Classical Heisenberg spins on the compressed body-centred tetragonal lattice, with J₁ and J₂

The infinite compressed body-centred tetragonal lattice consists of the integer points (x, y, z) with all three coordinates even or all odd, with metric R² = 2x² + 2y² + z². Each site has a classical unit vector S in three dimensions, and H = Σ J Sᵢ·Sⱼ, counting each pair once, with couplings labelled by symmetry class.

class | R² | example | pairs per site
1 | 4 | (0,0,0) to (0,0,2) | 1
2 | 5 | (0,0,0) to (1,1,1) | 4

Bound the ground-state energy per site, E₀, for (J₁, J₂) = (4, 3), (1, 1), (4, −1) and (2, −1).

Upper bounds given as decimals are rounded up. Gaps come from the printed bounds.

The Luttinger–Tisza method relaxes |S| = 1 on every site to ⟨|S|²⟩ = 1 on average. The energy is then a quadratic form in Fourier modes, so E₀ ≥ min λ(k), where λ is Λ = ½ Σ J e^(ik·r), summed over the separations r. Here k·r = ux + vy + wz.
Λ = J₁ cos 2w + 4J₂ cos u cos v cos w

Symmetric points of the zone give:
k₁ = (0°, 0°, 0°): J₁ + 4J₂
k₂ = (180°, 0°, 0°): J₁ − 4J₂
k₃ = (90°, 90°, 0°): J₁
k₄ = (90°, 0°, 90°): −J₁
k₅ = (90°, 90°, 90°): −J₁

For (4, 3), in terms of each class's mean C = ⟨Sᵢ·Sⱼ⟩, the energy per site is E = 4C₁ + 12C₂ ≥ −16. A squared sum of the spins a, b, c, … of a cluster is never negative, and averaging it over the cluster's symmetry images constrains these means. Brackets give the classes of its pairs.
On the triangle a (0,0,0), b (1,1,1), c (0,0,2) [ac in class 1; ab, bc in 2], L₁ = ⟨|2a + 3b + 2c|²⟩ = 17 + 8C₁ + 24C₂ ≥ 0. So E + 17/2 = (1/2)L₁ ≥ 0.
In floating point, λ = 16, −8, 4, −4, −4 at the symmetric points. A numerical search suggests the line k = (180°, 0, q). Along it, with t = cos q, λ = 8t² − 12t − 4, which is least at t = 3/4, where it is −17/2. The least found is −17/2, at k = (180°, 0°, 41.4°).
Coplanar spins at azimuth k·r on the site at r, with k = (180°, 0°, 41.4°), all at polar angle 90° (as whenever none is given), have C = (0.12533323, −0.75011107) and E ≤ −8.4999. So −17/2 ≤ E₀ ≤ −8.4999. Relative to the size of the upper bound, the gaps were 88% (bonds) and 0.0012% (squares, at the level of rounding). The lower bound used only ⟨|S|²⟩ = 1, so it holds for every mode. The uniform mode has eigenvalue 16, so at magnetization M, E ≥ −17/2 + (49/2)M², and a field h ≥ 49, which adds −hM, saturates the spins.

For (1, 1), E = C₁ + 4C₂ ≥ −5.
On the sites of L₁, ⟨|a + 2b + c|²⟩ = 6 + 2C₁ + 8C₂, so L₂ = 3 + C₁ + 4C₂ ≥ 0. So E + 3 = L₂ ≥ 0.
Here λ = 5, −3, 1, −1, −1 at the symmetric points. The least found is −3, at k₂.
Collinear spins with k = (180°, 0°, 0°) have C = (1, −1) and E = −3. So E₀ = −3. The gaps were 67% (bonds) and 0 (squares).

For (4, −1), E = 4C₁ − 4C₂ ≥ −8.
On the sites of L₁, L₃ = ⟨|2a − b + 2c|²⟩ = 9 + 8C₁ − 8C₂ ≥ 0. So E + 9/2 = (1/2)L₃ ≥ 0.
Here λ = 0, 8, 4, −4, −4 at the symmetric points. A numerical search suggests the line k = (0, 0, q). Along it, with t = cos q, λ = 8t² − 4t − 4, which is least at t = 1/4, where it is −9/2. The least found is −9/2, at k = (0°, 0°, 75.5°).
Coplanar spins with k = (0°, 0°, 75.5°) have C = (−0.8746197, 0.2503800) and E ≤ −4.4999. So −9/2 ≤ E₀ ≤ −4.4999. The gaps were 78% (bonds) and 0.0022% (squares, at the level of rounding).

For (2, −1), E = 2C₁ − 4C₂ ≥ −6.
On the sites of L₁, L₄ = ⟨|a − b + c|²⟩ = 3 + 2C₁ − 4C₂ ≥ 0. So E + 3 = L₄ ≥ 0.
Here λ = −2, 6, 2, −2, −2 at the symmetric points. A numerical search suggests the line k = (0, 0, q). Along it, with t = cos q, λ = 4t² − 4t − 2, which is least at t = 1/2, where it is −3. The least found is −3, at k = (0°, 0°, 60°).
Coplanar spins with k = (0°, 0°, 60°) have C = (−1/2, 1/2) and E = −3. So E₀ = −3. The gaps were 100% (bonds) and 0 (squares).